Two-electron density-matrix bounds for SeCl, (9e, 6o)

The bond length is set to 2.14 Å. H is the Coulomb Hamiltonian of 9 electrons in the 6 natural orbitals of a ²B₁ CASSCF/def2-SVP solution, with 21 inner orbitals (12 a₁, 1 a₂, 4 b₁, 4 b₂) kept full. This finite model is defined by its integrals in double precision, and its lower bounds say nothing about the continuum.

Orbitals (C2v labels; main atomic weights):
1 (b₂): π; Cl 3p 80%, Se 4p 20%
2 (b₂): π*; Se 4p 80%, Cl 3p 20%
3 (b₁): Cl 3pπ
4 (a₁): σ; Cl 3p 61%, Se 4p 36%
5 (b₁): Se 4pπ
6 (a₁): σ*; Se 4p 55%, Cl 3p 33%

The determinant Φ with occupations |222210⟩ and unpaired spins up lies at −2858.8786 hartree. E is H's lowest doublet eigenvalue, in millihartree (mEh) from there, and −E will be called the correlation energy. How closely does each positivity condition bound E, and what does it forbid?

Energy bounds are rounded outwards (lower ones down, upper ones up). The gaps and percentages that follow come from the printed numbers, and are rounded up where marked ≤ and down where marked ≥.

⟨H⟩ is linear in the one- and two-electron density matrices (the moments), so its minimum under conditions that every state obeys is a lower bound, here certified in interval arithmetic. The minimizing moments are called the optimum. With annihilators a, occupations n = a†a and their total N, ⟨B†B⟩ ≥ 0 for any linear combination B of monomials aa (D), a†a† (Q) or a†a (G). For aaa (T1) or a†aa (T2), the three-electron terms cancel in ⟨B†B + BB†⟩ ≥ 0. With S_z = S = 1/2, the sum rules are ⟨X(N↑ − 5)⟩ = ⟨X(N↓ − 4)⟩ = ⟨XS₊⟩ = 0 for X = 1 or a†a. They fix 10 ↑↑, 20 ↑↓ and 6 ↓↓ electron pairs, and 0, 2 and 1 hole pairs. The 276 distinct moments fill blocks of these sizes.
operators | A₁ | A₂ | B₁ | B₂
D, Q, ΔS_z = 0 | 12 | 8 | 8 | 8
D, Q, ΔS_z = ±1 | 3 | 4 | 4 | 4
G, ΔS_z = 0 | 24 | 16 | 16 | 16
G, ΔS_z = ±1 | 12 | 8 | 8 | 8
T1, ΔS_z = ±1/2 | 22 | 24 | 22 | 22
T1, ΔS_z = ±3/2 | 4 | 8 | 4 | 4
T2, ΔS_z = ±1/2 | 78 | 72 | 78 | 78
T2, ΔS_z = ±3/2 | 22 | 24 | 22 | 22

H couples Φ by V = 113 mEh to a function with occupations |222012⟩ that lies Δ = 821 above it, so those two alone reach about Δ/2 − √(V² + Δ²/4) = −15. Full CI (18 ²B₁ functions) gives a state Ψ with the leading weights |222210⟩ 0.973, |222012⟩ 0.016, |221121⟩ 0.0082, |222111⟩ 0.0012, |202212⟩ 0.00096, |221022⟩ 0.00059 and occupations 2.000, 1.998, 1.990, 1.958, 1.009, 0.045. Ψ proves E ≤ −22.7787 and is numerically exact, so a lower bound's gap to that is its own slack. Among cheaper upper bounds, CISD (13 functions) gives −22.10, with excitations counted by orbital occupations.

In the ladder, Pauli caps each spin orbital at one electron. An eigenvalue is the least value of a condition's mean square over B with coefficients of norm 1, and the last column has those below −10⁻⁵ of the next two conditions, at each optimum.
conditions | E ≥ | gap | gap over −E | seconds | eigenvalues
D | −3030 | 3007.2213 | 13202% | 0.04 | Q −2.6, G −13
D+Pauli | −2975 | 2952.2213 | 12960% | 0.04 | Q −1.0, G −6.4
DQ | −48.1 | 25.3213 | 111% | 0.07 | G −0.12, T1 −0.11
DG | −30.54 | 7.7613 | 34% | 0.1 | Q −0.047, T1 −0.016
DQG | −23.045 | 0.2663 | 1.2% | 0.1 | T1 −0.00079, T2 −0.0015
DQG+T1 | −22.9658 | 0.1871 | 0.82% | 0.3 | T2 −0.00051
DQG+T2 | −22.7788 | 0.0001 | ≤ 0.00044% | 1.1 | –
DQG+T1+T2 | −22.7788 | 0.0001 | ≤ 0.00044% | 1.2 | –

D alone lets orbital 5 [Se 4pπ] hold 3.29 electrons, and Pauli closes 1.8% of the D gap.

The D+Pauli optimum violates Q, for example on orbitals 1 [π] and 2 [π*]. For B = a†₁↓a†₂↓, B†B = (1−n₁↓)(1−n₂↓) = 1 − n₁↓ − n₂↓ + n₁↓n₂↓ has the rounded mean 0.000 in Ψ, but −0.983 in that optimum. In all, Q closes 99.1% of the D+Pauli gap. Imposing this inequality alone gains next to nothing. All of Q on these 2 orbitals gives E ≥ −2860, or 3.9% of the gain from Q.

The DQ optimum violates G, for example on orbitals 3 [Cl 3pπ], 4 [σ], 5 [Se 4pπ] and 6 [σ*]. Take B₁ = a†₆↑a₄↑, B₂ = a†₅↓a₃↓ and B₃ = a†₄↓a₆↓.
rounded mean of | Ψ | DQ
B₁†B₁ = n₄↑(1−n₆↑) = n₄↑ − n₄↑n₆↑ | 0.976 | 0.951
B₂†B₂ = n₃↓(1−n₅↓) = n₃↓ − n₃↓n₅↓ | 0.990 | 0.923
B₃†B₃ = (1−n₄↓)n₆↓ = n₆↓ − n₄↓n₆↓ | 0.020 | 0.046
B₁†B₂ = a†₄↑a₆↑a†₅↓a₃↓ = −a†₄↑a†₅↓a₆↑a₃↓ | 0.007 | 0.004
B₁†B₃ = a†₄↑a₆↑a†₄↓a₆↓ = a†₄↑a†₄↓a₆↓a₆↑ | −0.124 | −0.209
B₂†B₃ = a†₃↓a₅↓a†₄↓a₆↓ = a†₃↓a†₄↓a₆↓a₅↓ | −0.057 | −0.203
For B = B₁ + B₂ + 4B₃, the last column gives ⟨B†B⟩ = 0.951 + 0.923 + 16×0.046 + 2×0.004 − 8×0.209 − 8×0.203 = −0.678, against 0.852 in Ψ. In all, G closes 99% of the DQ gap. Imposing this 3×3 block alone gives E ≥ −43.0, or 20% of the gain from G. All of G on these 4 orbitals gives E ≥ −42.27, or 23% of that gain.

The DG optimum violates Q, for example on orbitals 4 [σ] and 6 [σ*]. For B = a†₄↑a†₆↑, B†B = (1−n₄↑)(1−n₆↑) = 1 − n₄↑ − n₆↑ + n₄↑n₆↑ has the rounded mean 0.000 in Ψ, but −0.013 in that optimum. In all, Q closes 97% of the DG gap. Imposing this inequality alone gives E ≥ −28.13, or 32% of the gain from Q. All of Q on these 2 orbitals gives E ≥ −26.27, or 57% of that gain.

The DQG optimum violates T1, for example on orbitals 2 [π*], 3 [Cl 3pπ], 4 [σ] and 6 [σ*]. Take B₁ = a₄↓a₂↓a₂↑, B₂ = a₄↓a₃↓a₃↑ and B₃ = a₆↓a₆↑a₄↓ (braces are anticommutators).
rounded mean of | Ψ | DQG
{B₁†, B₁} = n₂↑n₂↓n₄↓ + (1−n₂↑)(1−n₂↓)(1−n₄↓) = 1 − n₂↑ − n₂↓ − n₄↓ + n₂↑n₂↓ + n₂↑n₄↓ + n₂↓n₄↓ | 0.9782 | 0.9761
{B₂†, B₂} = n₃↑n₃↓n₄↓ + (1−n₃↑)(1−n₃↓)(1−n₄↓) | 0.9741 | 0.9734
{B₃†, B₃} = n₄↓n₆↑n₆↓ + (1−n₄↓)(1−n₆↑)(1−n₆↓) | 0.0016 | 0.0012
{B₁†, B₂} = [n₄↓ + (1−n₄↓)]a†₂↑a†₂↓a₃↓a₃↑ = a†₂↑a†₂↓a₃↓a₃↑ | 0.0006 | 0.0007
{B₁†, B₃} = [n₄↓ + (1−n₄↓)]a†₂↑a†₂↓a₆↓a₆↑ = a†₂↑a†₂↓a₆↓a₆↑ | −0.0306 | −0.0348
{B₂†, B₃} = [n₄↓ + (1−n₄↓)]a†₃↑a†₃↓a₆↓a₆↑ = a†₃↑a†₃↓a₆↓a₆↑ | −0.0184 | −0.0181
For B = B₁ + B₂ + 35B₃, the last column gives ⟨B†B + BB†⟩ = 0.9761 + 0.9734 + 1225×0.0012 + 2×0.0007 − 70×0.0348 − 70×0.0181 = −0.2821, against 0.4835 in Ψ. In all, T1 closes 30% of the DQG gap. Imposing this 3×3 block alone gives E ≥ −23.032, or 16% of the gain from T1. All of T1 on these 4 orbitals gives E ≥ −23.032, or 16% of that gain.

The DQG optimum violates T2, for example on orbitals 2 [π*], 4 [σ], 5 [Se 4pπ] and 6 [σ*]. Take B₁ = a†₆↑a₄↓a₂↓, B₂ = a†₂↑a₆↓a₄↓ and B₃ = a†₅↑a₅↓a₂↓, with {B₂†, B₃} = 0.
rounded mean of | Ψ | DQG
{B₁†, B₁} = n₂↓n₄↓(1−n₆↑) + (1−n₂↓)(1−n₄↓)n₆↑ = n₆↑ + n₂↓n₄↓ − n₂↓n₆↑ − n₄↓n₆↑ | 0.9727 | 0.9704
{B₂†, B₂} = (1−n₂↑)n₄↓n₆↓ + n₂↑(1−n₄↓)(1−n₆↓) | 0.0019 | 0.0014
{B₃†, B₃} = n₂↓(1−n₅↑)n₅↓ + (1−n₂↓)n₅↑(1−n₅↓) | 0.0018 | 0.0013
{B₁†, B₂} = [n₄↓ + (1−n₄↓)]a†₂↑a†₂↓a₆↓a₆↑ = a†₂↑a†₂↓a₆↓a₆↑ | −0.0306 | −0.0348
{B₁†, B₃} = −[n₂↓ + (1−n₂↓)]a†₄↓a†₅↑a₆↑a₅↓ = −a†₄↓a†₅↑a₆↑a₅↓ | 0.0282 | 0.0277
For B = B₁ + 13B₂ − 11B₃, the last column gives ⟨B†B + BB†⟩ = 0.9704 + 169×0.0014 + 121×0.0013 − 26×0.0348 − 22×0.0277 = −0.1499, against 0.0956 in Ψ. In all, T2 closes 99.96% of the DQG gap. Imposing this 3×3 block alone gives E ≥ −23.006, or 15% of the gain from T2. All of T2 on these 4 orbitals gives E ≥ −23.001, or 17% of that gain.

The DQG+T1 optimum violates T2, for example on orbitals 3 [Cl 3pπ], 4 [σ] and 5 [Se 4pπ]. Take B₁ = a†₃↑a₅↓a₄↓ and B₂ = a†₄↑a₅↓a₃↓.
rounded mean of | Ψ | DQG+T1
{B₁†, B₁} = (1−n₃↑)n₄↓n₅↓ + n₃↑(1−n₄↓)(1−n₅↓) = n₃↑ − n₃↑n₄↓ − n₃↑n₅↓ + n₄↓n₅↓ | 0.01587 | 0.01583
{B₂†, B₂} = n₃↓(1−n₄↑)n₅↓ + (1−n₃↓)n₄↑(1−n₅↓) | 0.00036 | 0.00015
{B₁†, B₂} = −[n₅↓ + (1−n₅↓)]a†₄↑a†₄↓a₃↓a₃↑ = −a†₄↑a†₄↓a₃↓a₃↑ | −0.00234 | −0.00242
In the last column the cross term's size exceeds the Cauchy–Schwarz limit √(0.01583×0.00015) = 0.00154. For B = B₁ + 5B₂, ⟨B†B + BB†⟩ = 0.01583 + 25×0.00015 − 10×0.00242 = −0.00462, against 0.00147 in Ψ. In all, T2 closes 99.9% of the DQG+T1 gap. Imposing this 2×2 block alone gives E ≥ −22.9611, or 2.5% of the gain from T2. All of T2 on these 3 orbitals gives E ≥ −22.9452, or 11% of that gain.

The optima's moments, here and above, are uncertified. In this selection, n with no arrow counts both spins, and S is an orbital's spin.
rounded mean of | Ψ | DQG+T1+T2 | DQG+T1 | DQG | DQ
n₁ | 2.000 | 2.000 | 1.999 | 1.999 | 1.999
n₂ | 1.998 | 1.998 | 1.994 | 1.995 | 1.990
n₃ | 1.990 | 1.990 | 1.990 | 1.990 | 1.932
n₄ | 1.958 | 1.958 | 1.958 | 1.957 | 1.909
n₅ | 1.009 | 1.009 | 1.013 | 1.012 | 1.076
n₆ | 0.045 | 0.045 | 0.046 | 0.046 | 0.095
a†₆↑a†₆↓a₄↓a₄↑ | −0.124 | −0.124 | −0.124 | −0.125 | −0.209
a†₆↑a†₆↓a₂↓a₂↑ | −0.031 | −0.031 | −0.033 | −0.035 | −0.049
a†₆↑a†₆↓a₃↓a₃↑ | −0.018 | −0.018 | −0.019 | −0.018 | −0.017
S₄·S₆ | −0.006 | −0.006 | −0.006 | −0.006 | 0.000

So −22.7788 ≤ E ≤ −22.7787. CISD provably holds at least 22.10/23.045 ≥ 95.8% of the correlation energy by DQG, and 22.10/22.7788 ≥ 97.0% by DQG+T1+T2.